Cutting o-terphenyl into fragments: lower bounds in the Hubbard model

The molecule is C₁₈H₁₄, with the SMILES c1ccc(-c2ccccc2-c2ccccc2)cc1. Its 18 carbons, numbered in that order, have one π orbital each, and the 20 bonds are 1–2–…–16, 17–18, 1–18, 4–17, 5–10 and 11–16. The Hamiltonian is H = −t Σ hᵢⱼ + U Σ nᵢ↑nᵢ↓, where hᵢⱼ = Σσ (c†ᵢσ cⱼσ + h.c.) hops along a bond. Here t = 1 and U = 8, so energies are in units of t.

We bound E₀, the lowest energy of this finite lattice model with 18 π electrons, using interacting pieces of at most six atoms.

Bounds are rounded outwards (lower ones down, upper ones up). Gaps and percentages come from the printed numbers.

From above, the best determinant found, which breaks spin symmetry with |n↑ − n↓| up to 0.94, gives −4.901 and a matrix-product state of bond dimension 200 gives E₀ ≤ −6.480, with a hopping energy of −12.4. For a lower bound, put xᵢ = nᵢ − 1 and qᵢ = xᵢ²/2. Since Σxᵢ = 0, the on-site terms equal 8Σqᵢ. If H is cut into pieces, E₀ is at least the sum of their lowest eigenvalues, each taken over all electron numbers N and spins S (Anderson's bound).

Start with the hexagons with linking pieces. A linking piece is a bond that those rings miss, with its neighbours if that makes at most six. Each term is shared equally among those of the five pieces that contain it. Like pieces share a row.

piece | how many | N, S | energy ≥
−(h₁₂ + h₁,₁₈ + h₂₃ + h₁₇,₁₈) − (1/2)(h₃₄ + h₄,₁₇) + 8(q₁ + q₂ + q₁₈) + 4(q₃ + q₄ + q₁₇) | 2 | 6, 0 | −1.9257
−(1/2)(h₃₄ + h₄,₁₇ + h₅₆) − h₄₅ − (1/3)h₅,₁₀ + 4(q₃ + q₄ + q₆ + q₁₇) + (8/3)(q₅ + q₁₀) | 2 | 6, 0 | −1.2748
−(1/2)(h₅₆ + h₉,₁₀) − (1/3)h₅,₁₀ − (h₆₇ + h₇₈ + h₈₉) + (8/3)(q₅ + q₁₀) + 4(q₆ + q₉) + 8(q₇ + q₈) | 1 | 6, 0 | −1.7652

So E₀ ≥ −2×1.9257 − 2×1.2748 − 1.7652 = −8.1662. The pieces' ground states disagree: ⟨h₅,₁₀⟩ is 0.40 in {3, 4, 5, 6, 10, 17} but 0.79 in {5, 6, 7, 8, 9, 10} (the symmetry-averaged trial state has 0.61), and ⟨q₅⟩ is 0.012 in {5, 9, 10, 11, 12, 16} but 0.102 in {3, 4, 5, 6, 10, 17} (the trial state has 0.049). Moving a little of a term to the piece where it contributes the higher energy raises the sum.

The next table tunes the shares, then adds a free-electron piece that spans the whole graph (its minimum is −Σ|one-electron levels|), and then lets overlapping pieces trade terms Sᵢ·Sⱼ, xᵢxⱼ and longer hops that cancel in the sum.

pieces | how many | atoms in each | equal | tuned | free piece | trades | gap/hopping energy | seconds
bonds | 20 | 2 | −17.945 | −17.815 | −16.317 | −16.317 | 79% | 0.6
stars (an atom and its neighbours) | 18 | 3–4 | −10.237 | −8.160 | −8.160 | −8.068 | 13% | 1.2
connected triples | 26 | 3 | −10.993 | −9.167 | −9.167 | −9.142 | 21% | 1.1
hexagons with linking pieces | 5 | 6 | −8.167 | −6.984 | −6.984 | −6.858 | 3.0% | 9.8
connected sets of four | 39 | 4 | −10.671 | −7.643 | −7.643 | −7.449 | 7.8% | 5.3
bonds with all their neighbours | 20 | 4–6 | −9.713 | −7.403 | −7.403 | −7.222 | 6.0% | 18

For the hexagons with linking pieces, the three steps remove 70%, 0% and 7% of the equal shares' gap.

Here is a whole certificate on the hexagons with linking pieces, with the shares from the column “trades” rounded. One piece is left with no terms. Copies are images under the symmetries of H. A piece's slack is its mean in the symmetry-averaged trial state less its bound.

piece | copies | N, S | energy ≥ | slack
−(h₁₂ + h₁,₁₈ + h₂₃ + h₁₇,₁₈) − 0.62(h₃₄ + h₄,₁₇) + 8(q₁ + q₂ + q₁₈) + 7.57(q₃ + q₁₇) − 0.04q₄ − 1.09(x₃x₄ + x₄x₁₇) + 0.32x₃x₁₇ − 0.26(S₃·S₄ + S₄·S₁₇) − 0.37S₃·S₁₇ | 2 | 6, 0 | −1.691 | 0.030
−0.38(h₃₄ + h₄,₁₇) − h₄₅ − 0.34h₅₆ − 0.51h₅,₁₀ + 0.43(q₃ + q₁₇) + 8.04q₄ + 7.82q₅ + 0.46q₆ + 0.14q₁₀ + 1.09(x₃x₄ + x₄x₁₇) − 0.32x₃x₁₇ + 1.3x₅x₆ + 0.02x₅x₁₀ − 0.36x₆x₁₀ + 0.26(S₃·S₄ + S₄·S₁₇) + 0.37S₃·S₁₇ + 0.17S₅·S₆ + 0.04S₅·S₁₀ + 0.08S₆·S₁₀ | 2 | 6, 0 | −1.054 | 0.146
−0.66(h₅₆ + h₉,₁₀) + 0.02h₅,₁₀ − (h₆₇ + h₇₈ + h₈₉) + 0.04(q₅ + q₁₀) + 7.54(q₆ + q₉) + 8(q₇ + q₈) − 1.3(x₅x₆ + x₉x₁₀) + 0.36(x₅x₉ + x₆x₁₀) − 0.04x₅x₁₀ − 0.17(S₅·S₆ + S₉·S₁₀) − 0.08(S₅·S₉ + S₅·S₁₀ + S₆·S₁₀) | 1 | 6, 0 | −1.370 | 0.030

So E₀ ≥ −2×1.691 − 2×1.054 − 1.370 = −6.860. The slacks of all copies add up to 0.382, which is this certificate's gap up to rounding, and 76% of that lies in the piece on {3, 4, 5, 6, 10, 17} and its image. The best entry in the table of all the cuts gives −6.858 ≤ E₀ ≤ −6.480.